Bounds from closed walks for the Hubbard model on the honeycomb lattice at n = 1

Spin-½ electrons move on an infinite two-dimensional lattice with sites A and B in each cell. Each cell's bonds, with the far end's cell offset in brackets, are A–B, B–A(1,0), B–A(0,1). Each site has three bonds.

  H = −Σ_bonds t T_ij + Σ_sites U d_i,

with T_ij = Σ_σ (c†_iσ c_jσ + h.c.), n_i = n_i↑ + n_i↓ and d_i = n_i↑ n_i↓. Here t = 1 and U = 4. There is n = 1 electron per site, and e is the ground-state energy per site. What do closed walks prove about e and ⟨d⟩?

Bounds are rounded outwards (lower ones down, upper ones up). Gaps come from the printed bounds, as does the percentage after “at least”, which is rounded down.

The Langer–Mattis bound. The lattice is bipartite, with A on one side and B on the other, so averaging over particle–hole conjugation makes every ⟨n_iσ⟩ = ½. Then b_iσ = (2n_i,−σ − 1)c_iσ has {b, b†} = 1 and ⟨{c, b†}⟩ = 0, so c and b obey Pauli's principle as two orbitals would. Since d = (c†b + b†c)/4 + n_σ/2, H is quadratic in them apart from U/4 per site, and a level ε of the hopping matrix gives the block [[ε, 0.5], [0.5, 0]] for each spin. Filling the negative levels gives
  e ≥ 1 − avg √(ε² + 1),
where avg is the mean over that matrix's spectrum. The Fermi sea in a staggered magnetic field ±Δ has ⟨d_i⟩ = ¼ − m_i², m_i being its staggered shift of ⟨n_i↑⟩. With |U|m² ≥ 2Δm − Δ²/|U|,
  e ≤ 1 + Δ²/4 − avg √(ε² + Δ²).

At wave vector k the levels solve ε² − 3 − 2 cos k₁ − 2 cos k₂ − 2 cos(k₁ − k₂) = 0. Let w count the walks of j steps to each site. Then Σw², averaged over the start, is M_2j = avg ε^2j.
  From A (and likewise B), by j:
    1: 1 on B(−1,0), B(0,−1), B. Σw² = 3.
    2: 3 on A; 1 on A(−1,0), A(−1,1), A(0,−1), A(0,1), A(1,−1), A(1,0). Σw² = 15.
    3: 5 on B(−1,0), B(0,−1), B; 2 on B(−1,−1), B(−1,1), B(1,−1); 1 on B(−2,0), B(−2,1), B(0,−2), B(0,1), B(1,−2), B(1,0). Σw² = 93.
    4: 15 on A; 8 on A(−1,0), A(−1,1), A(0,−1), A(0,1), A(1,−1), A(1,0); 2 on A(−2,1), A(−1,−1), A(−1,2), A(1,−2), A(1,1), A(2,−1); 1 on A(−2,0), A(−2,2), A(0,−2), A(0,2), A(2,−2), A(2,0). Σw² = 639.
    5: 31 on 3 sites; 18 on 3 sites; 11 on 6 sites; 3 on 6 sites; 2 on 3 sites; 1 on 6 sites. Σw² = 4653.
    6: 93 on A; 60 on 6 sites; 24 on 6 sites; 15 on 6 sites; 3 on 12 sites; 1 on 6 sites. Σw² = 35169.
So M_2 = 3, M_4 = 15, M_6 = 93, M_8 = 639, M_10 = 4653 and M_12 = 35169.

In x = ε², the square root has negative even derivatives and positive odd ones. So Gauss's quadrature overestimates its mean, and Radau's, with an extra node at x = 0, underestimates it.
  One Gauss node, at M_2: e ≥ 1 − √(3 + 1) ≥ −1.0000.
  One Radau node, at M_4/M_2 = 5 with weight M_2²/M_4 = 0.6, and Δ = 1.5: 1 + 0.5625 − (0.4) × 1.5 − (0.6)√(5 + 2.25) gives e ≤ −0.6530.
More nodes are zeros of the orthogonal polynomials P_(j+1) = εP_j − a_j P_(j−1), with a_j = 3, 2, 3, 5/3, 44/15, 393/220. Each sum is of weight × square root, and its bound is certified from unrounded values.
  Gauss, to M_6: x² − 8x + 9 = 0 at 1.35425 and 6.64575; 0.68898 × 1.53436 + 0.31102 × 2.76509 ≈ 1.91714, so e ≥ −0.9172.
  Radau, to M_8, Δ = 1.36: 3x² − 29x + 52 = 0 at 2.37818 and 7.28849; 0.19231 × 1.36000 + 0.58792 × 2.05616 + 0.21977 × 3.02293 ≈ 2.13475, so e ≤ −0.6723.
  Gauss, to M_10: 5x³ − 63x² + 204x − 132 = 0 at 0.85976, 3.93308 and 7.80715; 0.49109 × 1.36373 + 0.36018 × 2.22105 + 0.14873 × 2.96768 ≈ 1.91108, so e ≥ −0.9111.
  Radau, to M_12, Δ = 1.35: 44x³ − 633x² + 2555x − 2524 = 0 at 1.46616, 4.84523 and 8.07498; 0.10381 × 1.35000 + 0.50615 × 1.81347 + 0.27609 × 2.58219 + 0.11395 × 3.14603 ≈ 2.12944, so e ≤ −0.6738.
Walks of 16 steps give −0.9103 ≤ e ≤ −0.6739, and of 24 or 32 steps give −0.9101 ≤ e ≤ −0.6739, in <0.1 s. By Radau's rule the lower formula is at most −0.9100.

Anderson's bound instead spreads one cell of H − μN over equivalent terms of an operator h on the sites A01 B01 A02 B10 A11 B11, numbered from 1, and takes its lowest level over all particle numbers. Sites are named by position, so B10 is site B of cell (1,0). The best weights, at μ = 2.05, round to
  h = −1.96(T_12 + T_23 + T_45 + T_56)/4 − 1.04 T_25 + 0.47(d_1 + d_3 + d_4 + d_6)/4 + 7.53(d_2 + d_5)/2 − 0.3(n_1 + n_3 + n_4 + n_6)/4 − 3.8(n_2 + n_5)/2.
With 0, 1, 2, … electrons the lowest levels are about 0.00, −3.10, −5.18, −5.57, −5.93, −5.974, −6.023, −6.007, −5.992, −5.67, −5.31, −3.26, −0.20. The proved minimum gives e ≥ [−6.0234 + 2.05 × 2]/2 = −0.9617.
Below, U varies, and the best bounds' gap is relative to |upper bound|.
U | Langer–Mattis | cluster | upper bound | gap
1 | −1.3510 | −1.4971 | −1.3220 | 2.2%
2 | −1.1717 | −1.2918 | −1.0727 | 9.2%
4 | −0.9101 | −0.9617 | −0.6739 | 35%
8 | −0.6081 | −0.5579 | −0.3637 | 53%
16 | −0.3503 | −0.2726 | −0.1860 | 47%
The cluster is better at U = 8 and 16. At large U the two formulas tend to −6/|U| and −3/|U|.

At U = 4, a matrix-product state of bond dimension 120 on independent strips improves the upper bound to −0.6890, so at least 6% of the gap between the two 32-step bounds lies on the upper side. Thus −0.9101 ≤ e ≤ −0.6890. The lower bound comes from walks of 32 steps, by a separate certificate that is not shown. Since e is concave in U with slope ⟨d⟩, the chord to U = 16 gives ⟨d⟩ ≥ (−0.2726 + 0.6890)/12 ≥ 0.034, and that to U = 1 gives ⟨d⟩ ≤ (−0.6890 + 1.3510)/3 ≤ 0.221. Uncertified, the lower formula's slope is 0.106, and the best trial state has 0.118.